Electrons at fillings 1/5, 2/5 and 4/7 of the n = 1 Landau level, above a metal gate

Spin-polarized electrons on the infinite plane are confined to the n = 1 Landau level, with ν particles per flux quantum. Lengths are in magnetic lengths ℓ, and energies in e²/ℓ. A metal plane at distance 1.5 gives each charge an opposite image. The pair potential is v(r) = 1/r − 1/√(r² + 9), with transform v̂(k) = 2π(1 − exp(−3k))/k. The level's form factor is F = 1 − (1/2)x, with x = k². We bound ε, the least interaction energy per particle less the uniform mean field, in this projected model.

Bounds are rounded outwards: lower ones and their terms down, and upper ones (the trial states' energies) up. Gaps and percentages come from the printed numbers.

The guiding centres Rⱼ have a structure factor s = ⟨|Σⱼ exp(ik·Rⱼ)|²⟩/N ≥ 0, averaged over angles and without the mean density's peak. Write x = k² and [f] = ∫s f exp(−x/2) dx. A particle has on average aₘ = 2ν − 2(−1)ᵐ + [Lₘ] ≥ 0 partners of relative angular momentum m, with Laguerre's Lₘ(x). The statistics make aₘ = 0 for even m. Pairs of holes can't be negative in number either, so aₘ ≥ 8 − 4/ν for odd m. With U = (1 − (1/2)x)² v̂/(4π), ε = ε₀ + [U]/2, where ε₀ = −½∫U exp(−x/2) dx = −0.33647, rounded down. Since s ≥ 0, any W ≤ U has [W] ≤ [U]. A certificate is a W whose moment the constraints bound from below. Interval arithmetic proves each inequality for all x > 0.

Those are the pair constraints. For three-fermion operators O, ⟨O†O + OO†⟩ ≥ 0 gives matrix conditions on the same unknowns. T2 is for a pair with odd m and a hole with angular momentum j about it, up to some m + j. Its diagonal is aₘ/4 + [ψ] ≥ 1, where ψ = 2(i!/(i + l)!) xˡ Lᵢ⁽ˡ⁾(x)² exp(−x/2), i = min(m, j) and l = |m − j|. T1 is for three particles, up to some total angular momentum, and starts with 3a₁ + a₃ ≥ 16 − 16/(3ν).

ν = 1/5.
W = 0.151L₀ + 0.033L₁ + 0.113L₂ + 0.021L₃ = 0.318 − 0.322x + 0.176x²/2 − 0.021x³/6 ≤ U

x | 0.5 | 1 | 1.8 | 4 | 7.6 | 10 | 15
U | 0.3501 | 0.1188 | 0.0037 | 0.2494 | 1.422 | 2.530 | 5.454
W | 0.1786 | 0.0805 | 0.0031 | 0.2140 | 1.417 | 2.398 | 3.476

So [W] = 0.42 − 0.636ν + 0.033a₁ + 0.021a₃, and ε ≥ −0.33647 + 0.14640 = −0.19007.

ν = 2/5. Use T2 for m = 1 and j = 2, with ψ = x(2 − x)² exp(−x/2). The optimum with pair constraints alone violates it, with a₁/4 + [ψ] = 0.705.
W = 0.1L₀ + 0.011L₁ + 0.087L₂ + 0.007L₃ + 0.032ψ = 0.205 − 0.206x + 0.108x²/2 − 0.007x³/6 + 0.032ψ ≤ U

x | 0.5 | 1 | 1.9 | 4 | 6.4 | 12.4
U | 0.3501 | 0.1188 | 0.0009 | 0.2494 | 0.9561 | 3.839
W | 0.1434 | 0.0712 | 0.0008 | 0.2396 | 0.9542 | 3.816

So [W] ≥ 0.20866 + 0.006a₃ + 0.032(a₁/4 + [ψ] − 1) + 0.001(3a₁ + a₃ − 8/3), and ε ≥ −0.33647 + 0.10433 = −0.23214.

ν = 4/7. Use T2 for m = 1 and j = 2, with ψ = x(2 − x)² exp(−x/2). The optimum with pair constraints alone violates it, with a₁/4 + [ψ] = 0.771.
W = 0.1051L₀ + 0.01585L₁ + 0.088L₂ + 0.007L₃ + 0.0346ψ = 0.21595 − 0.21285x + 0.109x²/2 − 0.007x³/6 + 0.0346ψ ≤ U

x | 0.5 | 1 | 1.8 | 4 | 6.7 | 12.3
U | 0.3501 | 0.1188 | 0.0037 | 0.2494 | 1.066 | 3.781
W | 0.1533 | 0.0774 | 0.0036 | 0.2368 | 1.065 | 3.769

So [W] = 0.1489 + 0.0046(a₃ − 1) + 0.0346(a₁/4 + [ψ] − 1) + 0.0024(3a₁ + a₃ − 20/3), and ε ≥ −0.33647 + 0.07445 = −0.26202.

Upper bounds come from Hartree–Fock states. Uniform occupation gives νε₀, and each density wave adds its direct energy less its exchange.

State | ν = 1/5 | ν = 2/5 | ν = 4/7
uniform occupation | −0.0672 | −0.1345 | −0.1922
stripes | −0.1389 (period 5.2) | −0.1995 (period 5) | −0.2390 (period 5)
triangular Wigner crystal | −0.1611 | −0.1985 | −0.2365 (of holes)
triangular crystal of 2-particle bubbles | −0.1169 | −0.2042 | −0.2421 (of holes)
triangular crystal of 3-particle bubbles | – | −0.1880 | −0.2330 (of holes)

Optimized lower bounds follow, first from the pair constraints up to a given m, and last with one group of them left out.

Constraints | ν = 1/5 | ν = 2/5 | ν = 4/7 | Time
s ≥ 0 alone | −0.3365 | −0.3365 | −0.3365 | –
m ≤ 1 | −0.3365 | −0.3365 | −0.3365 | 0.04 s
m ≤ 3 | −0.1893 | −0.2365 | −0.2660 | 0.05 s
m ≤ 5 | −0.1773 | −0.2363 | −0.2659 | 0.08 s
m ≤ 7 | −0.1756 | −0.2361 | −0.2658 | 0.07 s
m ≤ 11 | −0.1756 | −0.2357 | −0.2655 | 0.09 s
m ≤ 15 | −0.1753 | −0.2357 | −0.2654 | 0.2 s
m ≤ 19 | −0.1752 | −0.2356 | −0.2654 | 0.1 s
pairs and T1 to 15 | −0.1752 | −0.2327 | −0.2613 | 0.2 s
pairs and T2 to 4 | −0.1752 | −0.2315 | −0.2618 | 0.2 s
pairs and T2 to 10 | −0.1747 | −0.2253 | −0.2571 | 0.4 s
pairs and T1 to 15 and T2 to 16 | −0.1733 | −0.2226 | −0.2551 | 1.2 s
m ≤ 19 without the statistics' zeros | −0.1753 | −0.2360 | −0.2657 | –
m ≤ 19 without aₘ ≥ 0 | −0.2091 | −0.2410 | −0.2654 | –
m ≤ 19 without hole pairs | – | – | −0.2679 | –

With gaps relative to the best trial state's gain over uniform occupation:
At ν = 1/5, −0.1733 ≤ ε ≤ −0.1611 (13%); T1 and T2 close 13% of the gap that pairs leave.
At ν = 2/5, −0.2226 ≤ ε ≤ −0.2042 (26%); T1 and T2 close 41% of the gap that pairs leave.
At ν = 4/7, −0.2551 ≤ ε ≤ −0.2421 (26%); T1 and T2 close 44% of the gap that pairs leave.

The first amplitudes at the relaxations' optima are uncertified, and 0 means under 0.0005.

m | 1 | 3 | 5 | 7
pseudopotential Vₘ | 0.180 | 0.112 | 0.0530 | 0.0322
ν = 1/5: aₘ with pair constraints | 0 | 0 | 0 | 0.83
with T1 and T2 | 0 | 0 | 0.28 | 1.30
in the best trial state | 0.01 | 0.17 | 0.71 | 1.38
ν = 2/5: aₘ with pair constraints | 0.64 | 0 | 5.15 | 1.71
with T1 and T2 | 1.02 | 0.25 | 2.98 | 1.79
in the best trial state | 1.14 | 0.86 | 1.68 | 2.07
ν = 4/7: aₘ with pair constraints | 1.66 | 1.00 | 4.89 | 2.25
with T1 and T2 | 1.87 | 1.33 | 3.28 | 2.43
in the best trial state | 1.91 | 1.82 | 2.41 | 2.66